Weighted cluster bounds for the t–J model on the stub chain at n = 1/3

Spin-½ electrons move on an infinite one-dimensional lattice with sites A, B and C in each cell, and the operators c are projected so that no site is doubly occupied. Each cell's bonds, with the far end's cell offset in brackets, are of two types:
  α (backbone): A–B, B–A(1)
  β (stubs): A–C
Coordination numbers are 3 for A, 2 for B, and 1 for C.

  H = Σ_bonds [−t T_ij + J(S_i·S_j − (1/4) n_i n_j)],

with T_ij = Σ_σ (c†_iσ c_jσ + h.c.), n_i = n_i↑ + n_i↓ and S_i the spin at i. Here t = 1 and J = 0.2. There are n = 1/3 electrons per site, or 1 per cell, and e is the ground-state energy per site. How well do clusters of 2 to 10 sites bound e from below?

Bounds are rounded outwards (lower ones down, upper ones up), and levels are rounded down unless marked “about”. Unless stated otherwise, gaps and percentages come from the printed numbers.

Single bonds. Sharing each site's terms equally among its bonds writes H − μ Σ n_i, with μ = −1.8, as a sum of two-site operators h.
  α, 2 per cell (1 = A, 2 = B): h = −T_12 + 0.2 S_1·S_2 − 0.05 n_1 n_2 + 0.6 n_1 + 0.9 n_2. With N = 0 to 2 electrons the lowest levels are 0, 0.75 − 0.05√409 ≥ −0.2612 and 1.3.
  β, 1 per cell (1 = A, 2 = C): h = −T_12 + 0.2 S_1·S_2 − 0.05 n_1 n_2 + 0.6 n_1 + 1.8 n_2. The levels are 0, 1.2 − 0.2√34 ≥ 0.0338 and 2.2.
A cell has ⟨Σ n_i⟩ = 1, so e ≥ [2 × (−0.2612) + 0 − 1.8]/3 ≥ −0.7742.

Upper bounds come from trial states. Uncorrelated sites, filled at random, have energy −1/180. A Fermi sea with one fixed spin direction on each site (a net spin of 0.17 per site) gives e ≤ −0.55920. Matrix-product states of bond dimension 16, 40 and 100 give e ≤ −0.56875, −0.56892 and −0.56894. A gap is the distance from a lower bound to −0.56894, relative to the energy −1/180 + 0.56894 ≈ 0.56338 gained over the uncorrelated sites.

Anderson's clusters. Averaging a ground state over the lattice's symmetries keeps its energy and gives equivalent terms equal means. So if a cluster operator h has the same total coefficient, for each type of term, as one cell of H − μ Σ n_i, then 3e − μ = ⟨h⟩, which is at least the lowest level λ of h over all sectors of particle number and Sᶻ. Each bound has its own best μ, and a cluster's means refer to a mixture of the lowest states of h with the right density. The table gives the lower bound on e when each total is shared equally, and when the shares are optimized. Sites are named by position, so B1 is site B of cell 1.
row | sites | shape | bonds | largest sector | equal weights | optimized | gap | seconds
(a) | A0 B0 C0 | path | 1α 1β | 6 | −0.74536 | −0.74536 | 31% | <0.1
(b) | B0 A1 B1 C1 | star | 2α 1β | 12 | −0.61147 | −0.61147 | 7.5% | <0.1
(c) | A0 B0 C0 A1 C1 | path | 2α 2β | 30 | −0.60985 | −0.60985 | 7.3% | <0.1
(d) | A0 B0 A1 B1 C1 | tree | 3α 1β | 30 | −0.63137 | −0.60250 | 6.0% | 0.1
(e) | A0 B0 C0 A1 B1 C1 | tree | 3α 2β | 90 | −0.62444 | −0.60204 | 5.9% | 0.3
(f) | A0 B0 A1 B1 C1 A2 | tree | 4α 1β | 90 | −0.62025 | −0.59150 | 4.0% | 0.1
(g) | B0 A1 B1 C1 A2 B2 C2 | tree | 4α 2β | 210 | −0.59381 | −0.58330 | 2.5% | 0.3
(h) | A0 B0 C0 A1 B1 C1 A2 C2 | tree | 4α 3β | 560 | −0.59116 | −0.58227 | 2.4% | 0.7
(i) | A0 B0 A1 B1 C1 A2 B2 C2 | tree | 5α 2β | 560 | −0.60491 | −0.58033 | 2.0% | 1
(j) | A0 B0 C0 A1 B1 C1 A2 B2 C2 | tree | 5α 3β | 1680 | −0.60044 | −0.57990 | 1.9% | 4
(k) | A0 B0 A1 B1 C1 A2 B2 C2 A3 | tree | 6α 2β | 1680 | −0.59924 | −0.57731 | 1.5% | 1
(l) | B0 A1 B1 C1 A2 B2 C2 A3 B3 C3 | tree | 6α 3β | 4200 | −0.58665 | −0.57527 | 1.1% | 9
With equal weights (d), (e), (f), (i), (j) and (k) each lose to some smaller cluster. Optimized, (g) with 7 sites beats every equal-weight row.

Number the sites as listed, from 1. Row (d) has bonds α 12 23 34, β 35. Its optimized weights, at μ = −1, round to
  h = −0.55 T_12 − 1.09 T_23 − 0.36 T_34 − T_35 + 0.26 S_1·S_2 + 0.31 S_2·S_3 − 0.17 S_3·S_4 + 0.2 S_3·S_5 − 0.21 n_1 n_2 − 0.27 n_2 n_3 + 0.38 n_3 n_4 − 0.05 n_3 n_5 + 0.34 n_1 + 0.66 n_3 + 1.06 n_2 − 0.06 n_4 + n_5.
With 0, 1, 2, … electrons the lowest levels are about 0.00, −0.807, −0.808, −0.53, 0.37, 2.44. The proved minimum gives e ≥ [−0.80753 − 1]/3 = −0.60251. A separate certificate, not shown, has less rounded coefficients, and its own minimum over all particle numbers gives −0.60250.

Row (f) has bonds α 12 23 34 46, β 35. Its optimized weights, at μ = −0.77, round to
  h = −0.62(T_12 + T_46)/2 − 1.38(T_23 + T_34)/2 − T_35 + 0.48(S_1·S_2 + S_4·S_6)/2 − 0.08(S_2·S_3 + S_3·S_4)/2 + 0.2 S_3·S_5 − 0.07(n_1 n_2 + n_4 n_6)/2 − 0.03(n_2 n_3 + n_3 n_4)/2 − 0.05 n_3 n_5 + 0.16(n_1 + n_6)/2 + 0.61 n_3 + 0.77(n_2 + n_4)/2 + 0.77 n_5.
The levels are about 0.00, −0.85, −1.005, −1.003, −0.68, −0.12, 1.65. The proved minimum gives e ≥ [−1.00502 − 0.77]/3 ≥ −0.59168. A separate certificate with less rounded coefficients gives −0.59150.

Row (k) has bonds α 12 23 34 46 67 79, β 35 68. In its certificate, at μ = −0.77, h is the sum over rows of the coefficient times the average of the operators.
operators | equal share | mean at equal shares (uncertified) | optimized coefficient, rounded
T_ij on α bonds, total −2:
  T_12, T_79 | 1/3 | 0.66 | −0.25
  T_23, T_67 | 1/3 | 0.51 | −0.64
  T_34, T_46 | 1/3 | 0.52 | −1.11
S_i·S_j on α bonds, total 0.4:
  S_1·S_2, S_7·S_9 | 1/3 | −0.01 | 0.1
  S_2·S_3, S_6·S_7 | 1/3 | −0.09 | 0.07
  S_3·S_4, S_4·S_6 | 1/3 | −0.04 | 0.23
n_i n_j on α bonds, total −0.1:
  n_1 n_2, n_7 n_9 | 1/3 | 0.02 | −0.07
  n_2 n_3, n_6 n_7 | 1/3 | 0.14 | 0.11
  n_3 n_4, n_4 n_6 | 1/3 | 0.09 | −0.14
n_i on A, total 0.77:
  n_1, n_9 | 1/2 | 0.34 | 0.08
  n_3, n_6 | 1/2 | 0.52 | 0.69
n_i on B, total 0.77:
  n_2, n_7 | 2/3 | 0.38 | 0.28
  n_4 | 1/3 | 0.29 | 0.49
The terms that leave no choice add −(T_35 + T_68)/2 + 0.2(S_3·S_5 + S_6·S_8)/2 − 0.05(n_3 n_5 + n_6 n_8)/2 + 0.77(n_5 + n_8)/2.
The levels are about 0.00, −0.61, −0.925, −0.962, −0.963, −0.81, −0.58, −0.18, 0.66, 1.88. The proved minimum gives e ≥ [−0.96289 − 0.77]/3 = −0.57763. A separate certificate with less rounded coefficients gives −0.57731. Equal weights let ⟨n_3⟩ exceed ⟨n_1⟩ by 0.18, and the optimum brings both to about 0.48.

Reweighting (k) gains 0.02193, or 72% of its gap at equal weights. By the unrounded bounds of separate runs, reweighting only n_i n_j gives 67% of that gain, only S_i·S_j gives 39%, only n_i gives 37% and only T_ij gives 26%. Reweighting all but n_i n_j gives over 99%, all but S_i·S_j gives 99%, all but n_i gives 88% and all but T_ij gives 81%.

The gap 0.00837 of (k) splits among the terms of H by the difference of their uncertified means:
term | coefficient per site | mean in the bound | in the best trial state | part of the gap
T_ij on α bonds | −2/3 | 0.5550 | 0.5319 | 0.0154
T_ij on β bonds | −1/3 | 0.5949 | 0.6191 | −0.0081
S_i·S_j on α bonds | 2/15 | −0.0413 | −0.0359 | 0.0007
n_i n_j on α bonds | −1/30 | 0.0792 | 0.0777 | 0.0001
S_i·S_j on β bonds | 1/15 | −0.0099 | −0.0065 | 0.0002
n_i n_j on β bonds | −1/60 | 0.0145 | 0.0117 | 0.00005

Result: −0.57527 ≤ e ≤ −0.56894, a gap of 1.1%. The lower bound comes from row (l), by a separate certificate that is not shown. The best mean-field energy found, −0.55920, is too high by 0.00974 to 0.01607.